A strict-correlation bound on the ground state of four electrons hopping on 10 sites of a square lattice

A finite lattice model has four spin-polarized electrons, at most one per site. The sites are A (0,0), B (3,0), C (0,1), D (1,1), E (2,1), F (3,1), G (0,2), H (1,2), J (2,2), K (3,2):

  A     B
  C D E F
  G H J K

The Coulomb pair energy 60/r is rounded to w = 60, 42, 30, 27, 21, 20, 19, 17 at squared distances r² = 1, 2, 4, 5, 8, 9, 10, 13. An attraction −w to E (−90 on the site itself) gives the rounded site energies v = A −27, B −42, C −30, D −60, E −90, F −60, G −27, H −42, J −60, K −42. With n_i counting the particles on site i, the Hamiltonian is Ĥ = T + Σ v_i n_i + W, where W is the total repulsion and T hops with amplitude −t = −5 along the bonds AC, BF, CD, CG, DE, DH, EF, EJ, FK, GH, HJ, JK. E₀ is its lowest eigenvalue.

Bounds are rounded outwards (lower ones down, upper ones up). Gaps come from the printed numbers.

The pair energies are
   B  C  D  E  F  G  H  J  K
A 20 60 42 27 19 30 27 21 17
B    19 27 42 60 17 21 27 30
C       60 30 20 60 42 27 19
D          60 30 42 60 42 27
E             60 27 42 60 42
F                19 27 42 60
G                   60 30 20
H                      60 30
J                         60

Upper bounds. Without hopping, a best configuration (list of occupied sites) is ABEG, with repulsion 20 + 27 + 30 + 42 + 17 + 27 = 163 and site energy −186, so E₀ ≤ −23. A trial vector from diagonalizing 210 states gives E₀ ≤ −38.73, with ⟨n⟩ = A 0.69, B 0.74, C 0.23, D 0.05, E 0.93, F 0.22, G 0.29, H 0.27, J 0.28, K 0.30. Gaps are relative to the 15.73 that hopping gains.

Lower bounds. For any potential u, Ĥ = (T + Σ (v_i + u_i) n_i) + (W − Σ u_i n_i). The first part describes free fermions, and is at least the sum of its lowest filled levels, which are rounded down here. The second is classical, and is at least its minimum over the 210 configurations.
1. Take u = 0. The filled levels sum to −92.44 − 62.32 − 61.92 − 60.42 = −277.10. The classical minimum is 134, at ABGK. So E₀ ≥ −143.10 (gap 664%).
2. Take u = −v, which leaves bare hopping. The filled levels sum to −13.39 − 9.23 − 5.00 − 2.72 = −30.34. The classical minimum is 163 − 186 = −23, at ABEG (tied with ABEK, AEGK and BEGK). So E₀ ≥ −53.34 (gap 93%).
3. Take the mean field of the trial occupations, Σ_{j≠i} w_ij ⟨n_j⟩, rounded and shifted: u = (0, 12, 46, 86, 34, 75, 22, 48, 64, 36). The filled levels sum to −57.09 − 30.55 − 27.60 − 9.30 = −124.54. The classical minimum is 221 − 271 = −50, at CDFJ. So E₀ ≥ −174.54 (gap 863%).
4. Maximize over u, which is Kohn–Sham theory with the strictly correlated functional, and round: u = (0, 15, 9.5, 40.5, 62, 37.5, 5.5, 25, 41, 18.5). The filled levels sum to −36.22 − 31.78 − 29.14 − 26.10 = −123.24. The classical minimum is 179 − 102 = 77, at ABEH (tied with ADFJ, AEFG, AEGK, AFGJ, BCEK and BEGK). So E₀ ≥ −46.24 (gap 48%).

Before u is rounded, mixtures of the free ground states and of the classical minima share one density, A 0.57, B 0.62, C 0.32, D 0.20, E 0.77, F 0.35, G 0.29, H 0.19, J 0.23, K 0.46 (uncertified). The gap of 7.51 has two sources: the trial vector lies 3.74 above step 4's sum of levels and 3.77 above its classical minimum. Eight of the vector's likeliest configurations are
configuration | repulsion W | Σu | W − Σu above its minimum | probability
ABEH | 20 + 27 + 27 + 42 + 21 + 42 = 179 | 102 | 0 | 0.137
ABEJ | 20 + 27 + 21 + 42 + 27 + 60 = 197 | 118 | 2 | 0.123
BCEK | 19 + 42 + 30 + 30 + 19 + 42 = 182 | 105 | 0 | 0.095
ABEG | 20 + 27 + 30 + 42 + 17 + 27 = 163 | 82.5 | 3.5 | 0.083
AEFG | 27 + 19 + 30 + 60 + 27 + 19 = 182 | 105 | 0 | 0.077
ABEK | 20 + 27 + 17 + 42 + 30 + 42 = 178 | 95.5 | 5.5 | 0.076
BCEJ | 19 + 42 + 27 + 30 + 27 + 60 = 205 | 127.5 | 0.5 | 0.070
AEFH | 27 + 19 + 27 + 60 + 42 + 27 = 202 | 124.5 | 0.5 | 0.065

Changing the hopping, with u optimized anew and each gap relative to that hopping's gain:
t | E₀ ≥, with u = 0 | E₀ ≥, best u | E₀ ≤ | gap
1 | −136.4 | −26.19 | −24.70 | 88%
3 | −138.7 | −35.78 | −30.91 | 62%
5 | −143.1 | −46.24 | −38.73 | 48%
10 | −160.0 | −73.66 | −62.12 | 29%
30 | −261.9 | −191.46 | −173.66 | 12%
100 | −677.3 | −613.43 | −591.98 | 3.8%